A lower bound from overlapping impurity models for a C₂₄H₁₄ hydrocarbon with two pentagons and four hexagons in the Hubbard model

The molecule is C₂₄H₁₄, with the SMILES C1=C2C=CC=CC2=C2C=CC3=CC=C4C5=CC=CC=C5C=C4C3=C12. Its 24 carbons, numbered in that order, have one π orbital each, and the 29 bonds are 1–2–…–24, 1–24, 2–7, 8–24, 11–23, 14–22 and 15–20. The Hamiltonian is H = −t Σ hᵢⱼ + U Σ nᵢ↑nᵢ↓, where hᵢⱼ = Σσ (c†ᵢσ cⱼσ + h.c.) hops along a bond. Here t = 1 and U = 3, so energies are in units of t.

We bound E₀, the lowest energy of this finite lattice model with 24 π electrons, by writing H as small impurity models plus free electrons.

Bounds are rounded outwards (lower ones down, upper ones up). Gaps and their percentages come from the printed numbers.

The Hückel levels are −2.597, −2.390, −2.051, −1.684, −1.551, −1.338, −1.331, −1.103, −1, −0.714, −0.696, −0.224, −0.138, 0.782, 0.830, 1, 1.091, 1.360, 1.363, 1.586, 1.896, 2.204, 2.239 and 2.465, so 24 free electrons close a shell below a gap of 0.086. The best determinant found, with Sᶻ = 1, gives −16.266 and a matrix-product state of bond dimension 320 gives E₀ ≤ −18.897. The difference, 2.631, serves as the correlation energy.

Let P be the spin-summed density matrix of free electrons at a temperature τ. For τ = 0.7, the best of seven tried for single atoms, the chemical potential is −0.01 and the occupations, each rounded from its full value, are 1.95, 1.94, 1.90, 1.83, 1.80, 1.74 (×2), 1.65, 1.61, 1.46, 1.45, 1.15, 1.09, 0.49, 0.46, 0.38, 0.34, 0.25 (×2), 0.19, 0.12, 0.08 (×2) and 0.06. In P, atom i is tied to just one other orbital, its bath fᵢ ∝ Σ Pᵢⱼcⱼ over j ≠ i. Since 3n↑n↓ = 1.5(n − 1)² + 1.5(n − 1), we take from H, for each atom, the two-orbital piece 1.5(nᵢ − 1)² − vΣσ(c†ᵢσfᵢσ + h.c.) + a(nᵢ − 1) + b(Σσ f†ᵢσfᵢσ − 1), with fᵢ normalized. What remains has no interaction, and the lowest energies of all the parts add up to a lower bound, although the fᵢ overlap. A piece's lowest energy is taken over all electron numbers. Below, fᵢ is row i of 100P, rounded and without its smallest entries, for the first of the equivalent atoms; v, a and b are tuned; and the slack is the piece's mean in the symmetry-averaged trial state less its bound.

atoms | fᵢ ∝ | v | a | b | energy ≥ | slack
1, 21 | 46c₂ + 46c₂₄ − 4c₄ − 4c₆ − 4c₇ − 4c₈ − 4c₉ − 4c₁₁ − 4c₂₂ | 0.53 | 0.1 | 0.1 | −0.5485 | 0.196
2, 20 | 46c₁ + 46c₃ + 42c₇ − 9c₅ − 4c₈ − 4c₉ − 4c₂₃ − 4c₂₄ | 0.7 | 0.08 | 0.1 | −0.8383 | 0.115
3, 19 | 51c₄ + 46c₂ − 10c₆ − 5c₂₄ − 3c₈ | 0.55 | 0.03 | 0.03 | −0.5814 | 0.103
4, 18 | 51c₃ + 50c₅ − 10c₇ − 4c₁ | 0.56 | 0.02 | 0.02 | −0.5980 | 0.083
5, 17 | 51c₆ + 50c₄ − 9c₂ − 4c₈ | 0.58 | 0.03 | 0.03 | −0.6314 | 0.094
6, 16 | 51c₅ + 47c₇ − 10c₃ − 5c₉ − 4c₁ − 4c₂₄ | 0.54 | 0.02 | 0.01 | −0.5649 | 0.090
7, 15 | 47c₆ + 42c₂ + 42c₈ − 10c₄ − 4c₁ − 4c₁₀ − 4c₂₄ − 3c₂₃ | 0.63 | 0.09 | 0.13 | −0.7165 | 0.128
8, 14 | 46c₉ + 42c₇ + 42c₂₄ − 8c₁₁ − 4c₁ − 4c₂ − 4c₅ − 3c₃ − 3c₂₂ | 0.64 | 0.11 | 0.13 | −0.7336 | 0.159
9, 13 | 51c₁₀ + 46c₈ − 9c₂₃ − 5c₆ − 5c₁₂ − 4c₁ − 4c₂ | 0.53 | 0.03 | −0.01 | −0.5487 | 0.090
10, 12 | 51c₉ + 46c₁₁ − 9c₂₄ − 5c₁₃ − 4c₇ − 3c₂₂ | 0.54 | 0.06 | 0.04 | −0.5650 | 0.122
11 | 46c₁₀ + 46c₁₂ + 43c₂₃ − 8c₈ − 8c₁₄ − 4c₁ − 4c₂₁ | 0.63 | 0.03 | 0.02 | −0.7164 | 0.112
22, 24 | 46c₂₁ + 43c₂₃ + 42c₁₄ − 9c₁₂ − 5c₁₉ − 4c₁ − 4c₁₅ − 4c₁₆ − 4c₂₀ − 3c₈ − 3c₁₀ | 0.64 | 0.04 | 0.03 | −0.7336 | 0.118
23 | 43c₁₁ + 43c₂₂ + 43c₂₄ − 9c₉ − 9c₁₃ − 4c₂ − 4c₂₀ − 3c₇ − 3c₁₅ | 0.58 | 0.05 | 0.02 | −0.6315 | 0.137

The 24 pieces add up to at least −15.4677. H's one-body matrix less theirs has eigenvalues e = −1.266, −1.057, −0.685, −0.421, −0.351, −0.270, −0.255, −0.137, −0.128, −0.061, −0.059, −0.058, −0.056, −0.055, −0.054, −0.029, −0.027, 0.017, 0.044, 0.155, 0.281, 0.530, 0.548 and 0.834, and the remainder is Σ e(n − 1) over those orbitals. With 24 electrons Σ e(n − 1) is at least −6.936, so E₀ ≥ −6.936 − 15.4677 = −22.4037. The 24 pieces' slacks add up to 2.845, which is 81% of the 3.5067 between this and the upper bound.

With P unrounded, τ sets how far the baths reach. A piece can also be a bond with its baths (orthogonalized to it and each other), any one-body terms and tuned shares of U. Each bound is found and verified in about 0.4 s for atoms and 3.0 s for bonds, and gaps are shares of the correlation energy.

τ | neighbours' share of Σ Pᵢⱼ², i ≠ j | E₀ ≥ from 24 atoms | gap | E₀ ≥ from 29 bonds | gap
0.1 | 88% | −23.568 | 178% | −21.762 | 109%
0.2 | 89% | −23.255 | 166% | −21.512 | 99%
0.3 | 91% | −22.965 | 155% | −21.249 | 89%
0.5 | 95% | −22.523 | 138% | −20.783 | 72%
0.7 | 97% | −22.397 | 133% | −20.556 | 63%
1 | 99% | −22.492 | 137% | −20.485 | 60%
2 | 99.9% | −22.912 | 153% | −20.792 | 72%

Without baths, the bounds and gaps are −33.262 (546%) for atoms, −29.449 (401%) for bonds, −24.780 (224%) for triples and −21.960 (116%) for connected sets of four. At best, −20.485 ≤ E₀ ≤ −18.897. At other U, the best of those temperatures give:

U | best determinant | E₀ ≤ | τ | E₀ ≥ from atoms | gap | τ | E₀ ≥ from bonds | gap
0.5 | −30.343 | −30.439 | 0.3 | −30.999 | 583% | 0.1 | −30.711 | 283%
1 | −27.362 | −27.719 | 0.3 | −28.841 | 314% | 0.3 | −28.332 | 172%
2 | −21.532 | −22.904 | 0.5 | −25.318 | 176% | 0.7 | −24.096 | 87%
4 | −12.713 | −15.704 | 1 | −19.895 | 140% | 1 | −17.518 | 61%
8 | −6.643 | −8.825 | 2 | −12.997 | 191% | 2 | −10.396 | 72%